A one-dimensional cluster A₃BC with contact forces

The real line holds three bosons A of mass 1, one particle B of mass 4 and a fixed centre C. H = Σpᵢ²/2mᵢ + Σgᵢⱼδ(xᵢ − xⱼ) over ten pairs (ħ = 1), where g(AA) = −2, g(AB) = 0, g(AC) = −1 and g(BC) = −2. Is A₃BC stable, and where is the bottom E of its spectrum?

Decimal bounds, including those on the margin of stability, are rounded outwards (lower ones down, upper ones up). Percentages come from the printed bounds.

A pair of reduced mass μ has the cusp exp(−κ|x|), with κ = −μg: κ(AA) = 2 × 1/2 = 1, κ(AB) = 0 × 4/5 = 0, κ(AC) = 1 × 1 = 1 and κ(BC) = 2 × 4 = 8. So A₂ is bound at −½ × 1 × 2 = −1, AC is bound at −½ × 1 × 1 = −1/2 and BC is bound at −½ × 8 × 2 = −8.

Share each particle's kinetic energy equally among its attractive pairs (three for A, one for B), which then have reduced masses μ(AA) = 3/2, μ(AC) = 3 and μ(BC) = 4. That gives E ≥ −Σμg²/2 = −43/2 = −21.5000.

Barta: E is at least the least Hψ/ψ of any positive ψ. The product ψ of the ten cusps cancels every δ, and decays in each gap at the rate a = Σκ of the pairs spanning it. With vᵢ = −∂ᵢ ln ψ/mᵢ, the ten orderings up to reflection have
ordering | a | v | Hψ/ψ = −Σ½mv² | probability
AAABC | 3, 4, 3, 11 | −3, −1, 1, −2, 0 | −27/2 | 2/11
AAACB | 3, 4, 3, 8 | −3, −1, 1, 0, 2 | −27/2 | 1/4
AABAC | 3, 4, 12, 11 | −3, −1, −2, 1, 0 | −27/2 | 1/22
AABCA | 3, 4, 12, 3 | −3, −1, −2, 0, 3 | −35/2 | 1/6
AACAB | 3, 4, 11, 8 | −3, −1, 0, 3, 2 | −35/2 | 3/44
AACBA | 3, 4, 11, 3 | −3, −1, 0, 2, 3 | −35/2 | 2/11
ABAAC | 3, 11, 12, 11 | −3, −2, −1, 1, 0 | −27/2 | 2/121
ABACA | 3, 11, 12, 3 | −3, −2, −1, 0, 3 | −35/2 | 2/33
ACAAB | 3, 12, 11, 8 | −3, 0, 1, 3, 2 | −35/2 | 1/44
BAAAC | 8, 11, 12, 11 | −2, −3, −1, 1, 0 | −27/2 | 3/484
The least value, in AABCA, AACAB, AACBA, ABACA and ACAAB, proves E ≥ −35/2 = −17.5000. The probabilities go as 1/Πa, and averaging gives E ≤ −31/2 = −15.5000.

The v need not be a gradient. Squaring ∂ᵢ + mᵢvᵢ proves E ≥ −max Σ½mv² whenever the separation speeds of two neighbours, before and after their exchange, add up to at least −2g: 4 for AA, 0 for AB, 2 for AC and 4 for BC. The centre C keeps v = 0. The optimum rounds to this, with v reversed and negated in mirror images.
ordering | v | Σ½mv²
AAABC | −3.61, −1.61, 0.39, −2, 0 | 15.88815
AAACB | −3.6, −1.6, 0.4, 0, 2 | 15.84
AABAC | −3.46, −1.46, −2.09, 0.3, 0 | 15.8328
AABCA | −3.05, −1.05, −2, 0, 2.3 | 15.8475
AACAB | −3.14, −1.14, 0, 2.4, 1.92 | 15.8324
AACBA | −2.95, −0.95, 0, 2, 2.48 | 15.8777
ABAAC | −3.33, −2.12, −1.49, 0.51, 0 | 15.77335
ABACA | −2.87, −2, −1.05, 0, 2.51 | 15.81975
ACAAB | −2.65, 0, 0.86, 2.86, 1.99 | 15.89105
BAAAC | −2.14, −3.35, −1.35, 0.65, 0 | 15.89295
In AACBA, for instance, AA has 2 × 2 = 4, AC has 0.95 + 1.05 = 2 with ACABA, CB has 2 + 2 = 4 with AABCA and BA has 0.48 − 0.48 = 0 with AACAB. Hence E ≥ −15.89295.

For an upper bound, let the rate in a gap depend freely on the two groups that it separates: a = 3 for A–A₂BC, 8.2 for B–A₃C, 11.8 for C–A₃B, 4.2 for A₂–ABC, 10.9 for AB–A₂C, 12.1 for AC–A₂B and 3.8 for BC–A₃.
ordering | probability, rounded to sum to 1 | v | Σ½mv² | contacts Σga
AAABC | 0.1498 | −3, −1.2, 0.4, −2, 0 | 13.30 | −6 − 8.4 − 23.6 = −38
AAACB | 0.2155 | −3, −1.2, 0.4, 0, 2.05 | 13.71 | −6 − 8.4 − 3.8 − 16.4 = −34.6
AABAC | 0.0470 | −3, −1.2, −1.975, 0.3, 0 | 13.07 | −6 − 11.8 = −17.8
AABCA | 0.1850 | −3, −1.2, −1.975, 0, 3 | 17.52 | −6 − 24.2 − 3 = −33.2
AACAB | 0.0752 | −3, −1.2, 0, 2.7, 2.05 | 17.27 | −6 − 4.2 − 10.9 = −21.1
AACBA | 0.2054 | −3, −1.2, 0, 1.975, 3 | 17.52 | −6 − 4.2 − 21.8 = −32
ABAAC | 0.0181 | −3, −1.975, −1.2, 0.3, 0 | 13.07 | −24.2 − 11.8 = −36
ABACA | 0.0713 | −3, −1.975, −1.2, 0, 3 | 17.52 | −12.1 − 3 = −15.1
ACAAB | 0.0261 | −3, 0, 1.2, 2.7, 2.05 | 17.27 | −3 − 12.1 − 21.8 = −36.9
BAAAC | 0.0066 | −2.05, −2.7, −1.2, 0.3, 0 | 12.82 | −21.8 − 24.2 − 11.8 = −57.8
The unrounded entries give E ≤ −15.6411, and sums of 3, 8 and 24 such functions, with identical particles told apart and then symmetrized, give −15.7045, −15.7358 and −15.7565 (3.4 s).

Against E ≤ −15.7565, relative gaps are 36% for shared kinetic energy, 11% for Barta and 0.62% for the unrounded v, whose bound is −15.8545 (30 ms). Uncertified, the optimum's multipliers (and the trial state) give probability 0.252 (0.231) to AACBA, 0.218 (0.203) to AABCA and 0.170 (0.191) to AAACB, the trial state's three likeliest orderings, while ⟨δ⟩ is 1.64 (1.62) for AA, 1.67 (1.66) for AB, 1.95 (1.93) for AC and 8.00 (8.01) for BC.

The same bound on the fragments gives thresholds of −12 for BC + A₃, at least −10.7729 for A + A₂BC, −19/2 for A₂ + ABC, at least −7.8667 for B + A₃C, at least −4.0001 for C + A₃B, at least −2.7778 for AB + A₂C and at least −1.5001 for AC + A₂B. So A₃BC is stable, by at least 3.7565 and at most 3.8545, against BC + A₃.